Quantum bond vibrations in a C₂₁H₁₅ skeleton with one five-membered ring, one six-membered ring and two eight-membered rings

In a Su–Schrieffer–Heeger model without Coulomb terms, 21 π electrons in all, each of spin ½, move on 21 carbon atoms, bonded along 1–2–3–4–5–6–7–8–9–10–11–7, 1–8, 4–17–16–15–14–13–12–5, 12–21–20–19–18–13. The one-electron matrix h has −t on each of the 24 bonds, and each t is the coordinate of its own untruncated oscillator, with the potential (t − 1)²/κ and the quantum ω. In units of an unstrained bond's hopping, κ = 0.4 and ω = 0.1. Enclose the ground energy E, counted from the free oscillators' zero-point energy.

Bounds are rounded outwards (lower ones down, upper ones up), and both terms of a bond's energy are rounded so as to lower it. The tables' gaps come from the printed numbers.

At t = 1, det(x + h) = (x − 1)²(x¹⁹ + 2x¹⁸ − 21x¹⁷ − 44x¹⁶ + 176x¹⁵ + 394x¹⁴ − 746x¹³ − 1852x¹² + 1641x¹¹ + 4906x¹⁰ − 1572x⁹ − 7274x⁸ − 136x⁷ + 5574x⁶ + 1190x⁵ − 1808x⁴ − 503x³ + 174x² + 37x − 4). The occupied Hückel levels are −2.435, −2.220, −1.922, −1.656, −1.542, −1.271, −1.000, −1.000, −0.689, −0.313, −0.085, the last singly, which before rounding give −28.179. A Lewis structure that doubles 1–8, 3–4, 5–6, 7–11, 9–10, 12–21, 13–18, 14–15, 16–17, 19–20, at t = 1.4, gives E ≤ −10·2.4 = −24.

At any geometry the electrons' energy is at least −tr|X|, with X = h − μ, and tr|X| ≤ tr(A + XA⁻¹X)/2 for every matrix A > 0. That is quadratic in the t's, so H lies above a set of softened harmonic oscillators. For μ = 0 and a diagonal A, each atom adds −A/2. A bond gains −ct², with c the mean of 1/A on its two atoms, and its ground energy is −c/(1 − κc) + (ω/2)(√(1 − κc) − 1).
A = 1.9, as in McClelland's bound, gives E ≥ −21·0.95 − 24(0.6667 + 0.0056) = −36.0852. Better, take A = 1.8 on the 15 atoms with two bonds and 2.2 on the six atoms with three bonds:
ten bonds of type 2–2: c = 5/9, 1 − κc = 7/9, energy −0.7143 − 0.006
ten bonds of type 2–3: c = 50/99, 1 − κc = 79/99, energy −0.633 − 0.0054
four bonds of type 3–3: c = 5/11, 1 − κc = 9/11, energy −0.5556 − 0.0048
So E ≥ −(15·1.8 + 6·2.2)/2 − 10·0.7203 − 10·0.6384 − 4·0.5604 = −35.9286.

From above, relaxing the bonds to t = 1 + κp, with p the bond order, moves the levels to −2.97, −2.73, −2.38, −2.06, −1.93, −1.58, −1.26, −1.23, −0.87, −0.44, −0.10, at an elastic cost of 3.411. From the unrounded levels, that determinant gives E ≤ −31.576, and mixing in states with one phonon and one electron–hole pair gives E ≤ −31.634 (30 ms). The tables give upper minus lower bound relative to the upper bound's gain over Hückel, here 3.455. The choice A = |X|, with μ at the Fermi level, makes the inequality exact at one geometry, but here μ lies on the half-filled level, so |X| is singular. The first two rows are worked above, and the last bound is a separate certificate with a full matrix A.
A | E ≥ | gap
a number | −36.0852 | 129%
by number of bonds | −35.9286 | 124%
optimized (20 ms) | −31.952 | 9.2%

The optimized A leaves frequencies of 0.57 to 0.90 times ω. Against the determinant it loses 0.376, 26% of that in the potential's minimum and 74% in zero-point energy, while the phonon admixture gains 0.058. Uncertified:
bonds | relaxed t | mean t in the lower bound
1–2 | 1.26 | 1.26
1–8 | 1.22 | 1.22
2–3, 13–18 | 1.25 | 1.24
3–4 | 1.24 | 1.24
4–5 | 1.17 | 1.16
4–17, 15–16 | 1.20 | 1.20
5–6 | 1.28 | 1.27
5–12, 7–8 | 1.16 | 1.16
6–7 | 1.20 | 1.21
7–11, 10–11, 12–21 | 1.25 | 1.25
8–9 | 1.23 | 1.23
9–10 | 1.27 | 1.26
12–13 | 1.22 | 1.21
13–14 | 1.17 | 1.17
14–15 | 1.31 | 1.30
16–17 | 1.30 | 1.29
18–19, 20–21 | 1.27 | 1.27
19–20 | 1.26 | 1.25

one change | range of relaxed t | E ≥, optimized A | E ≤ | gap
ω = 0.03 | as above | −31.740 | −31.595 | 4.2%
ω = 0.3 | as above | −32.450 | −31.728 | 20%
ω = 0.5 | as above | −32.892 | −31.805 | 30%
ω = 1 | as above | −33.891 | −31.952 | 51%
κ = 0.1 | 1.04 to 1.08 | −29.163 | −29.043 | 14%
κ = 0.2 | 1.08 to 1.15 | −30.100 | −29.907 | 11%
κ = 0.3 | 1.12 to 1.23 | −31.028 | −30.770 | 10%
κ = 1.2 | 1.40 to 2.04 | −39.341 | −38.585 | 7.3%
κ = 1.5 | 1.47 to 2.34 | −42.157 | −41.219 | 7.2%